First hole band in a continuum model of twisted bilayer MoTe₂ at 3°, with a 40 meV bias

Take a moiré period of 6.7 nm and a mass of 0.6 mₑ, rounded so that a wave p = (h, j), in reciprocal vectors 60° apart, costs 74|p|² = 74(h² + hj + j²) meV. Summing over g = (1, 0), (−1, 1), (0, −1), and with illustrative couplings, one valley's holes see −22 Σ cos(g·r + 50°) + 20 in layer 1 and −22 Σ cos(g·r − 50°) − 20 in layer 2. Tunnelling out of layer 2 multiplies by −13 Σ exp(iq·r), over q = (−1/3, −1/3), (2/3, −1/3), (−1/3, 2/3). Bloch vector k has p = k + G + K in layer 1 and k + G − K in layer 2, with K = (1/3, 1/3). G is any reciprocal vector. With bands E₁(k) ≤ E₂(k) ≤ …, bound the first one's width W and the gap Δ = min E₂ − max E₁, and test whether the band is topological.

Bounds not marked as approximate are rounded outwards (lower ones down, upper ones up), scaled squared distances up and margins down. Percentages and bounds on W and Δ come from the printed numbers.

The potential is at least −62.5 and the tunnelling at most 39 in norm, so H ≥ 74|p|² − 101.5. Using that on the waves beyond a cutoff, in the Schur complement, gives a lower matrix to set against Ritz's. At Γ and ±K, combine each wave with its turns by 120°, which takes (1, 0) to (−1, 1), and by 240°, weighted by 1, ωᵐ and ω²ᵐ, with ω = exp(2πi/3). H conserves this rotation index m, and the waves with |p|² ≤ 1/3 give these small matrices:

k | m | layer: diagonal entry | size of coupling | lowest level ≤ | with more waves
Γ | 0 | 1: 74/3 + 20 − 22 cos 50° ≈ 30.53; 2: 74/3 − 20 − 22 cos 50° ≈ −9.47 | 26 | −22.27 | [−29.51, −29.50]
Γ | 1 | 1: 74/3 + 20 − 22 cos 170° ≈ 66.33; 2: 74/3 − 20 − 22 cos 170° ≈ 26.33 | 13 | 22.48 | [8.56, 8.57]
Γ | 2 | 1: 74/3 + 20 − 22 cos 290° ≈ 37.14; 2: 74/3 − 20 − 22 cos 290° ≈ −2.86 | 13 | −6.71 | [−9.37, −9.36]
K | 0 | 1: 74/3 + 20 − 22 cos 50° ≈ 30.53; 2: −20 | 13√3 | −28.57 | [−38.54, −38.53]
K | 1 | 1: 74/3 + 20 − 22 cos 290° ≈ 37.142 | – | 37.15 | [21.89, 21.90]
K | 2 | 1: 74/3 + 20 − 22 cos 170° ≈ 66.332 | – | 66.34 | [25.72, 25.73]
−K | 0 | 1: 20; 2: 74/3 − 20 − 22 cos 50° ≈ −9.47 | 13√3 | −21.64 | [−31.35, −31.34]
−K | 1 | 2: 74/3 − 20 − 22 cos 290° ≈ −2.858 | – | −2.85 | [−8.16, −8.15]
−K | 2 | 2: 74/3 − 20 − 22 cos 170° ≈ 26.332 | – | 26.34 | [10.86, 10.87]

In the whole zone |k| ≤ 1/√3, and one lower matrix serves for all levels below 19 if the omitted waves lie higher:

waves | omitted waves at least | upper − lower for E₁ and E₂ at the corners
24 | 74(√(13/3) − 1/√3)² − 101.5 ≈ 66 | up to about 4.4
42 | 74(√(19/3) − 1/√3)² − 101.5 ≈ 177 | up to about 0.23
72 | 74(√(31/3) − 1/√3)² − 101.5 ≈ 413 | up to about 0.00056

The rotations and a mirror with complex conjugation leave 1/6 of the zone, a triangle with corners Γ = (0, 0), K′ = (2/3, −1/3) and K = (1/3, 1/3) (K′ is equivalent to −K). Cut it into cells, and let μ ≤ E₁ be the lower matrix's least eigenvalue. For any point c, μ − 74|k − c|² is concave in k, so its least value at the corners bounds the whole cell. With rounded entries, four triangles give E₁ ≥ −40.46:

corners | μ there | c | 74 × squared distance to c | least difference
Γ, (1/3, −1/6), (1/6, 1/6) | −29.51, −31.65, −34.71 | (0.21, 0.08) | 4.99, 3.38, 0.42 | −35.13
(1/6, 1/6), (1/3, −1/6), K | −34.71, −31.65, −38.54 | (0.33, 0.18) | 2.15, 8.81, 1.78 | −40.46
(1/3, −1/6), (1/2, 0), K | −31.65, −35.06, −38.54 | (0.33, 0.18) | 8.81, 2.28, 1.78 | −40.46
(1/3, −1/6), K′, (1/2, 0) | −31.65, −31.35, −35.06 | (0.49, −0.07) | 3.63, 4.00, 0.43 | −35.49

From above, freeze each cell's lowest state at its centre. Its energy is convex in k, so the corners prove E₁ ≤ −25.78:

corners | frozen state's energy there
Γ, (1/3, −1/6), (1/6, 1/6) | −26.33, −29.35, −31.79
(1/6, 1/6), (1/3, −1/6), K | −34.36, −25.78, −36.24
(1/3, −1/6), (1/2, 0), K | −26.06, −34.73, −35.97
(1/3, −1/6), K′, (1/2, 0) | −29.78, −28.59, −32.18

E₂ is bounded from below like E₁, after adding to the lower matrix a large multiple of the projector on the centre's lowest state, which has rank one. Conversely, E₁ ≤ −38.5392 at K, E₁ ≥ −29.5040 at Γ and E₂ ≤ −9.3636 at Γ, so Δ ≤ 20.1404 and W ≥ 9.0352. The slack is the distance to that, as a share of it. Now bisect the worst cell repeatedly, each half keeping its parent's bound if that is better. Here the corner values and distances aren't rounded.

triangles, at most | min E₁ ≥ | max E₁ ≤ | min E₂ ≥ | W ≤ | slack | time
4 | −40.36 | −25.78 | −12.96 | 14.58 | 61% | 0.2 s
16 | −38.55 | −29.23 | −9.88 | 9.32 | 3.2% | 0.7 s
64 | −38.5479 | −29.5039 | −9.3637 | 9.0440 | 0.097% | 2.2 s

So 9.0352 ≤ W ≤ 9.0440 and 20.1402 ≤ Δ ≤ 20.1404 meV. The band is isolated, with Δ/W ≥ 2.2, and has m = 0, 0 and 0 at Γ, K and −K. Up to sign, their sum is the Chern number modulo 3, so that is a multiple of 3, perhaps zero.

As the tunnelling varies from its 13 meV, these are the lowest state's m and the least margin by which it lies below the next:

tunnelling | Γ | K | −K
2 | 0, by 8.6 | 0, by 53 | 0, by 8.8
5 | 0, by 10 | 0, by 52 | 0, by 11
12 | 0, by 18 | 0, by 54 | 0, by 21
30 | 0, by 40 | 0, by 64 | 0, by 46